Choosing N-representability conditions beyond P, Q and G: 11 electrons in 8 orbitals of CH₂=CHCH₂···Cl···SiH₃ with Cl 2.19 Å from C2 and 2.54 Å from Si

The reacting complex CH₂=CHCH₂···Cl···SiH₃, with Cl 2.19 Å from C2 and 2.54 Å from Si, in a straight line. Bond lengths in Å: C2–H6 1.09. We keep 11 electrons in 8 delocalized ROHF/6-31G orbitals of the doublet, named by their main parts, and freeze the other 46. Filled in the mean field: 1 = s(Cl), 2 = σ(C2–H6), 3 = σ(Cl–Si), 4 = p(Cl) − p′(Cl), 5 = p(Cl) + p′(Cl). Half filled: 6 = sp(C2) + sp(Si). Empty: 7 = σ*(C2–Cl–Si), 8 = σ*(C2–H6).

H = Σ h_pq E_pq + ½ Σ (pq|rs)(E_pq E_rs − δ_qr E_ps), where E_pq = a_p†a_q + b_p†b_q, and a and b annihilate up and down electrons. Our bounds are for this finite model, defined by these rounded integrals, with h_pq = h_qp, (pq|rs) = (qp|rs) = (rs|pq) and all others zero. Repulsion integrals under 15 were replaced by their mean field. All energies are in millihartree.
h11 = −4969, h22 = −3487, h33 = −3968, h44 = −4228, h55 = −4227, h66 = −3056, h77 = −2970, h88 = −2485, h12 = −43, h13 = 104, h16 = 267, h17 = −114, h23 = 216, h25 = −119, h26 = −172, h27 = 114, h28 = −237, h35 = 19, h36 = 191, h37 = −753, h38 = −18, h56 = −1, h67 = −234, h68 = −23, h78 = −32
(11|11) = 565, (11|22) = 228, (11|33) = 440, (11|44) = 517, (11|55) = 514, (11|66) = 266, (11|77) = 342, (11|88) = 208, (22|22) = 637, (22|33) = 253, (22|44) = 217, (22|55) = 225, (22|66) = 372, (22|77) = 213, (22|88) = 610, (33|33) = 402, (33|44) = 396, (33|55) = 394, (33|66) = 284, (33|77) = 329, (33|88) = 238, (44|44) = 518, (44|55) = 459, (44|66) = 251, (44|77) = 311, (44|88) = 199, (55|55) = 512, (55|66) = 252, (55|77) = 310, (55|88) = 206, (66|66) = 387, (66|77) = 261, (66|88) = 373, (77|77) = 324, (77|88) = 202, (88|88) = 637
(13|13) = 86, (14|14) = 111, (15|15) = 110, (17|17) = 37, (23|23) = 34, (26|26) = 32, (28|28) = 144, (34|34) = 21, (35|35) = 22, (36|36) = 48, (37|37) = 75, (45|45) = 28, (67|67) = 87, (68|68) = 23
(11|16) = −53, (11|17) = 23, (11|23) = −54, (11|25) = 28, (11|26) = 18, (11|27) = −23, (11|28) = 21, (11|36) = 15, (11|37) = 131, (22|12) = 28, (22|13) = −35, (22|23) = 87, (22|25) = −43, (22|26) = 17, (22|35) = −17, (22|36) = −80, (22|67) = 117, (22|68) = 22, (22|78) = 16, (33|16) = −22, (33|23) = −38, (33|25) = 15, (33|28) = 24, (33|37) = 77, (44|16) = −48, (44|17) = 18, (44|23) = −45, (44|25) = 24, (44|26) = 16, (44|27) = −19, (44|28) = 19, (44|37) = 109, (55|16) = −48, (55|17) = 18, (55|23) = −43, (55|25) = 28, (55|26) = 16, (55|27) = −19, (55|28) = 17, (55|37) = 108, (66|12) = 15, (66|13) = −34, (66|26) = 34, (66|28) = 76, (66|36) = −62, (66|38) = 18, (66|67) = 95, (77|13) = 16, (77|23) = −31, (77|28) = 30, (77|36) = 24, (77|37) = 21, (77|67) = −21, (88|12) = 26, (88|13) = −36, (88|23) = 89, (88|25) = −44, (88|36) = −86, (88|67) = 123
(12|13) = −20, (12|67) = 15, (13|17) = 48, (13|36) = 25, (13|37) = −18, (13|67) = −40, (14|46) = −20, (15|56) = −20, (16|37) = −23, (23|25) = −15, (23|36) = −20, (23|37) = −16, (23|67) = 22, (26|28) = 24, (26|67) = 20, (28|36) = −20, (28|38) = 38, (28|58) = −17, (28|67) = 36, (28|68) = −16, (36|67) = −59, (37|67) = 20

How cheaply can we bound the energy E of the lowest doublet to within 0.7? The variational 2-RDM (two-electron reduced density matrix) lower bound, or bootstrap, is a semidefinite program. Its unknowns are the one- and two-body moments (expectation values), and it minimizes ⟨H⟩ under conditions that the true state meets. The moments that it finds, the minimizer, need not be those of any state. They can be taken real, and averaged over spin rotations and the changes of orbitals' signs that leave H unchanged. For an open shell, averaging over rotations makes the program smaller but the bound weaker. We start with the sum rules ⟨N⟩ = 11, ⟨E_pq N⟩ = 11⟨E_pq⟩ and ⟨S²⟩ = ¾, and with ⟨O†O⟩ ≥ 0 for every O that removes two electrons (the P condition), adds two (Q) or moves one (G). At each step we try further conditions, going on to larger ones, up to a limit, if none gains much. We shortlist them by their results, and from that list keep the cheapest that meets the target, or else the cheapest that gains at least two thirds as much as the best.

For orbital 1, say, α1 = a1†a1, β1 = b1†b1, α1′ = 1 − α1, n1 = E11, m1 = 2 − n1, q1 = n1 − 1, S1 is its spin, and z1, s1 and d1 project on zero, single and double occupation. A configuration lists the number of electrons in each orbital. The upper bound comes from a truncated configuration-interaction (CI) trial state, here multireference CISD (up to two electrons moved from 22222100 or 22122110), at −25705.12. Its main configurations, with their weights rounded down, are 22222100 91.1%, 22122110 4.3%, 22222010 1.6%, 22022120 1.0%, 20222102 0.58%, 22122200 0.48%. We build several such states with the help of full CI, which is affordable here, and pick one with a small error. Full CI also guides the search, by showing how much is left to gain. Numbers are computed in floating point unless they are called proved. Proved bounds are rounded outwards. Unproved energies and gains can be off by 1 in their last digit, as we round them so that they add up. Working uses the printed numbers, an expectation value given without working uses the unrounded moments, and a 0 may be a small number rounded.

Step 1. P, Q and G give −25710.58, which leaves a gap of 5.46. We show a few of the moments, rounded, in units of 10⁻⁴. We mostly pick ones that differ a lot from the trial state's, or that a test below depends on.
moment | meaning | trial state | minimizer
d8 | σ*(C2–H6) doubly occupied | 75 | 103
m2n7 | holes in σ(C2–H6) times electrons in σ*(C2–Cl–Si) | 50 | 324
m2n8 | holes in σ(C2–H6) times electrons in σ*(C2–H6) | 293 | 400
n7n8 | electrons in σ*(C2–Cl–Si) times electrons in σ*(C2–H6) | 21 | 286
S6·S8 | spin correlation of orbital 6 and σ*(C2–H6) | 0 | 35
E73² | a pair from σ(Cl–Si) to σ*(C2–Cl–Si) | −1916 | −2348
E62E36 | electrons from σ(C2–H6) to orbital 6 and from orbital 6 to σ(Cl–Si) | −207 | −324
Against the trial state, the minimizer changes the terms of H that move no electrons by +9.6. Among the others, it saves most on moving a pair from σ(Cl–Si) to σ*(C2–Cl–Si) (−3.2), then a pair from σ(C2–H6) to σ*(C2–H6) (−2.6), then an electron from orbital 6 to σ*(C2–Cl–Si) (−1.7).

To find the numbered tests, we scan thousands of simple inequalities at the minimizer, and pick a few that it breaks, favouring short ones with a large estimated gain.

(1) An odd number of electrons in orbital 6 leaves a net spin. With Y = q6 and T = S6 − 2 S8, Y + 2Tz is odd, so its square is at least 1, and averaging over rotations gives 3Y² + 4T² ≥ 3.
⟨Y²⟩ = ⟨1 − s6⟩ = 10000 − 9678 = 322
⟨T²⟩ = ⟨¾ s6 + 3 s8 − 4 S6·S8⟩ = ¾(9678) + 3(12) − 4(35) = 7154.5
⟨3Y² + 4T² − 3⟩ = 3(322) + 4(7154.5) − 30000 = −416, which is impossible. The trial state gives 210. Mixing in 416/626 ≈ 66% of the trial state would repair it, so alone it can close at most that much of the gap.

Erdahl's T1 condition is ⟨O†O + OO†⟩ ≥ 0 for any sum O of products of three annihilators. The three-body terms cancel.
(2) This tests the amplitude for moving an electron from σ(C2–H6) to σ(Cl–Si) with the T1 operators u = a2b6a8, v = a3b6a8 and w = b3a6a8, writing (u,v) for ⟨u†v + vu†⟩.
(u,u) = ⟨α2β6α8 + α2′β6′α8′⟩ = ⟨¼ m2 + ¼ n8 − ¼ m2q6 − ¼ m2n8 + ¼ q6n8 − ⅓ S2·S6 + ⅓ S2·S8 − ⅓ S6·S8⟩ = ¼(248) + ¼(219) − ¼(1) − ¼(400) + ¼(−12) − ⅓(−6) + ⅓(−13) − ⅓(35) = −0.5, which is already impossible
(v,v) = ⟨α3β6α8 + α3′β6′α8′⟩ = ⟨¼ m3 + ¼ n8 − ¼ m3q6 − ¼ m3n8 + ¼ q6n8 − ⅓ S3·S6 + ⅓ S3·S8 − ⅓ S6·S8⟩ = ¼(762) + ¼(219) − ¼(60) − ¼(253) + ¼(−12) − ⅓(−260) + ⅓(8) − ⅓(35) ≈ 242
(w,w) = ⟨β3α6α8 + β3′α6′α8′⟩ = ⟨¼ m3 + ¼ n8 − ¼ m3q6 − ¼ m3n8 + ¼ q6n8 − ⅓ S3·S6 − ⅓ S3·S8 + ⅓ S6·S8⟩ = ¼(762) + ¼(219) − ¼(60) − ¼(253) + ¼(−12) − ⅓(−260) − ⅓(8) + ⅓(35) ≈ 260
(u,v) = ⟨−a3†a2 + a3†a2β6 + a3†a2α8⟩ = ⟨−⅙ E32 + ⅓ E32q6 + ⅙ E32n8 + ⅙ E62E36 − ⅙ E82E38⟩ = −⅙(102) + ⅓(29) + ⅙(−58) + ⅙(−324) − ⅙(17) ≈ −74
(u,w) = ⟨−a6†b3†b6a2⟩ = ⟨−⅙ E32 − ⅙ E32q6 − ⅓ E62E36⟩ = −⅙(102) − ⅙(29) − ⅓(−324) ≈ 86
(v,w) = ⟨−a3†b6†b3a6⟩ = ⟨⅔ S3·S6⟩ = ⅔(−260) ≈ −173
For O = 6u + v − w, (O,O) = 36(−0.5) + 242 + 260 + 12(−74) − 12(86) − 2(−173) = −1090, which is impossible. The trial state gives 170.

T2 is like T1, but for products of a creator followed by two annihilators. Braces limit O to some orbitals. Three sets in braces give the orbitals for each of O's three factors. Doublet or quartet limits O to that spin.
A condition's cost is its number of Lagrange multipliers: one for an equation or inequality, and r(r + 1)/2 for each spin block with r rows, which makes 6304 for P, Q and G. Its least eigenvalue is that of its matrix at the current minimizer, in the moments' units, with a row for each distinct product of operators. Its gain is the rise in the bound when we add it and solve again.
To search for good orbitals for a type of condition, we estimate the gains of many choices, solve with up to three of the most promising, and list the best. Other candidates may just take the orbitals of a numbered test. In all we solve with 10 conditions, and list 7.
condition | cost | least eigenvalue | gain
(1) alone | 1 | – | 0.17
(2) with any coefficients | 6 | −29 | 0.74
T1 on {2,3,6,8} | 220 | −58 | 1.39
T2 on {2,3,6,7}†{8}{2,3,8} | 246 | −55 | 1.30
quartet T2 on {2,3,6,7} | 300 | −101 | 1.19
quartet T2 on {2,3,7,8}†{2,6,7,8}{3,6,7,8} | 820 | −85 | 1.62
T1 on {2,3,6,7,8} | 875 | −69 | 3.08
We keep T1 on {2,3,6,7,8}, and the gap falls to 2.38.

Step 2.
moment | meaning | trial state | minimizer
n7 | electrons in σ*(C2–Cl–Si) | 872 | 953
n7n8 | electrons in σ*(C2–Cl–Si) times electrons in σ*(C2–H6) | 21 | 127
S5·S7 | spin correlation of orbital 5 and σ*(C2–Cl–Si) | 0 | 3
S5·S8 | spin correlation of orbital 5 and σ*(C2–H6) | 0 | 3
E73² | a pair from σ(Cl–Si) to σ*(C2–Cl–Si) | −1916 | −2074

(3) While orbital 5 holds one electron, the other orbitals have spin 0 or 1, to make ½ in all. Then S5·S = ½(S² + S5² − (S − S5)²) is ¾ or −¼. So S5·S ≤ ¾ s5.
⟨S5·S⟩ = ⟨¾ s5 + S1·S5 + S2·S5 + S3·S5 + S4·S5 + S5·S6 + S5·S7 + S5·S8⟩ = ¾(21) + 2 + (−3) + 2 + 0 + 3 + 3 + 3 = 25.75
⟨¾ s5 − S5·S⟩ = ¾(21) − 25.75 = −10, which is impossible. The trial state gives 1.6.

We can ask that a few orbitals have a positive reduced density matrix, with only the electron numbers and spins that the other orbitals can complete. Its higher moments are new unknowns, shared with any other condition on those orbitals. A density matrix has a row for each allowed state. Higher moments are chosen to make the least eigenvalue as large as possible, even where kept conditions share them.
We solve with 18 conditions, and list 11.
condition | cost | least eigenvalue | gain
(3) alone | 1 | – | 0.05
(3) for every choice of orbitals | 8 | – | 0.10
T2 on {3,6,7}†{6}{2,3,7} | 216 | −12 | 0.11
T1 on {1,3,6,7} | 220 | −8.0 | 0.07
quartet T2 on {2,3,6,7} | 300 | −16 | 0.24
quartet T2 on {1,3,6,7} | 300 | −14 | 0.21
quartet T2 on {2,3,7,8}†{2,6,7,8}{3,6,7,8} | 820 | −2.7 | 0.03
density matrix of {1,3,6,7} | 847 | −0.51 | 0.49
T1 on {1,2,3,6,7} | 875 | −10 | 0.18
T2 on {2,3,6,7}†{3,6}{2,6,7} | 1200 | −16 | 0.24
quartet T2 on {1,2,3,6,7} | 1275 | −17 | 0.38
The last addition has cut the gain of quartet T2 on {2,3,7,8}†{2,6,7,8}{3,6,7,8} from 1.62 to 0.03. We keep the density matrix of {1,3,6,7}, and the gap falls to 1.89.

Step 3.
moment | meaning | trial state | minimizer
m2n7 | holes in σ(C2–H6) times electrons in σ*(C2–Cl–Si) | 50 | 124
m3n8 | holes in σ(Cl–Si) times electrons in σ*(C2–H6) | 30 | 90
n7n8 | electrons in σ*(C2–Cl–Si) times electrons in σ*(C2–H6) | 21 | 111
E73² | a pair from σ(Cl–Si) to σ*(C2–Cl–Si) | −1916 | −2037
E82² | a pair from σ(C2–H6) to σ*(C2–H6) | −1529 | −1606

T2′ extends T2 by letting each of its two squares add its own single annihilators, on any of the same orbitals, to O. A triangle inequality says that the probabilities of an occupation pattern on three spin orbitals and of its opposite have a nonnegative sum.
We solve with 11 conditions, and list 7.
condition | cost | least eigenvalue | gain
T1 on {2,3,5,8} | 220 | −1.5 | 0.01
all triangle inequalities | 1120 | −0.14 | 0.00
quartet T2 on {1,2,3,6,7} | 1275 | −5.2 | 0.06
T2 on {2,3,6,7,8}†{6,8}{2,3,6,8} | 2155 | −3.5 | 0.05
T1 on {2,3,5,6,7,8} | 2695 | −5.8 | 0.19
T2′ on {2,3,6,7}†{2,3,6,7}{3,6,7,8} | 6073 | −23 | 0.42
T1 on {1,3,5,6,7,8}{2,3,5,6,7,8}{2,3,5,6,7,8} | 6301 | −6.5 | 0.39
We keep T2′ on {2,3,6,7}†{2,3,6,7}{3,6,7,8}, and the gap falls to 1.47.

Step 4.
moment | meaning | trial state | minimizer
s6 | orbital 6 singly occupied | 9752 | 9719
m2n7 | holes in σ(C2–H6) times electrons in σ*(C2–Cl–Si) | 50 | 97
n7n8 | electrons in σ*(C2–Cl–Si) times electrons in σ*(C2–H6) | 21 | 80
E73² | a pair from σ(Cl–Si) to σ*(C2–Cl–Si) | −1916 | −1994
E82² | a pair from σ(C2–H6) to σ*(C2–H6) | −1529 | −1595
Against the trial state, the minimizer changes the terms of H that move no electrons by +3.94. Among the others, it saves most on moving a pair from σ(C2–H6) to σ*(C2–H6) (−0.94), then a pair from σ(Cl–Si) to σ*(C2–Cl–Si) (−0.58), then an electron from σ(Cl–Si) to orbital 6 (−0.47).

Three-positivity is ⟨O†O⟩ ≥ 0 for every O with terms of degree one and three, with the three-body moments as new unknowns.
We solve with 10 conditions, and list 7.
condition | cost | least eigenvalue | gain
T1 on {2,3,5,6,8} | 875 | −1.8 | 0.03
density matrices of {2,3,6,8} and {2,6,7,8} | 1694 | −0.16 | 0.36
three-positivity on {2,3,6,8} | 5732 | −4.0 | 0.15
T2 on {1,2,5,6,8}†{2,8}{1,2,3,5,6,8} | 6085 | −4.3 | 0.04
T1 on {1,3,5,6,7,8}{2,3,5,6,7,8}{2,3,5,6,7,8} | 6301 | −4.7 | 0.22
T2′ on {2,3,5,6,8}†{1,6,7,8}{2,6,7,8} | 9660 | −5.2 | 0.16
all of T1 | 15792 | −4.8 | 0.25
We keep the density matrices of {2,3,6,8} and {2,6,7,8}, and the gap falls to 1.11.

Step 5. The unit is now 10⁻⁵.
moment | meaning | trial state | minimizer
n7 | electrons in σ*(C2–Cl–Si) | 8724 | 9199
s6 | orbital 6 singly occupied | 97523 | 97169
S1·S2 | spin correlation of s(Cl) and σ(C2–H6) | 0 | 11
S1·S8 | spin correlation of s(Cl) and σ*(C2–H6) | 0 | 20
E82² | a pair from σ(C2–H6) to σ*(C2–H6) | −15291 | −15943

(4) While s(Cl) holds one electron, the other orbitals have spin 0 or 1, to make ½ in all. Then S1·S = ½(S² + S1² − (S − S1)²) is ¾ or −¼. So S1·S ≤ ¾ s1.
⟨S1·S⟩ = ⟨¾ s1 + S1·S2 + S1·S3 + S1·S4 + S1·S5 + S1·S6 + S1·S7 + S1·S8⟩ = ¾(99) + 11 + (−6) + 0 + 4 + 0 + 3 + 20 ≈ 106
⟨¾ s1 − S1·S⟩ = ¾(99) − 106 ≈ −32, which is impossible. The trial state gives 2.

We solve with 9 conditions, and list 7.
condition | cost | least eigenvalue | gain
(4) alone | 1 | – | 0.01
(4) for every choice of orbitals | 8 | – | 0.01
quartet T2 on {1,2,5,8}†{1,3,5,6,7,8}{2,3,5,6,7,8} | 3570 | −5.7 | 0.01
three-positivity on {1,2,3,8} | 5732 | −7.4 | 0.01
all of T1 | 15792 | −48 | 0.17
quartet T2 | 25200 | −24 | 0.06
T2 on {1,2,3,6,7,8} | 27531 | −69 | 0.21
We keep all of T1, and the gap falls to 0.94.

Step 6.
moment | meaning | trial state | minimizer
n7 | electrons in σ*(C2–Cl–Si) | 8724 | 9178
s6 | orbital 6 singly occupied | 97523 | 97203
z4 | orbital 4 empty | 2 | 6
S4·S8 | spin correlation of orbital 4 and σ*(C2–H6) | 0 | 3
E82² | a pair from σ(C2–H6) to σ*(C2–H6) | −15291 | −15911

(5) The spin of σ*(C2–H6) can couple to orbital 4 only while that holds one electron, and S4·S8 is −¾ in a singlet and ¼ in a triplet. So S4·S8 ≤ ¼ s4.
⟨¼ s4 − S4·S8⟩ = ¼(2) − 3 = −2.5, which is impossible. The trial state gives 0.

condition | cost | least eigenvalue | gain
(5) alone | 1 | – | 0.00
(5) for every choice of orbitals | 56 | – | 0.00
all triangle inequalities | 1120 | −1.3 | 0.00
three-positivity on {2,3,6,7,8} | 21330 | −23 | 0.25
quartet T2 | 25200 | −8.4 | 0.02
T2 on {1,2,3,6,7,8} | 27531 | −34 | 0.10
We keep three-positivity on {2,3,6,7,8}, and the gap falls to 0.69.

These six additions cost 46611, and meet the target. Leaving out each addition in turn would lose 0.00, 0.15, 0.00, 0.03, 0.06 and 0.25. So T2′ on {2,3,6,7}†{2,3,6,7}{3,6,7,8}, the costliest that the target can spare, could now be dropped, which would save 6073 and leave a gap of 0.69. For comparison, P, Q and G would leave 1.73 with all of T1 at a cost of 15792, or 0.64 with all of T2′ at a cost of 164856.

For the member of the multiplet with Sz = S, which S₊ annihilates, instead of the average over rotations, P, Q and G alone would cost 18200 and leave an energy gap of 2.03.

For the conditions that we kept, the Lagrange multipliers write H as a constant plus terms with nonnegative expectation values (a sum-of-squares certificate, too long to print). Rounding them and the trial state, checking in exact arithmetic and rounding the result outwards proves −25705.82 ≤ E ≤ −25705.12.
Evaluating the certificate in the trial state shows where the remaining gap is, rounded so as to add up: 0.24 in P, 0.05 in Q, 0.06 in G, 0.03 in the density matrix of {1,3,6,7}, 0.04 in the density matrices of {2,3,6,8} and {2,6,7,8}, 0.08 in all of T1 and 0.19 in three-positivity on {2,3,6,7,8}. The other conditions have under 0.01 each. Full CI gives −25705.63, so 0.51 of the gap is the trial state's own error.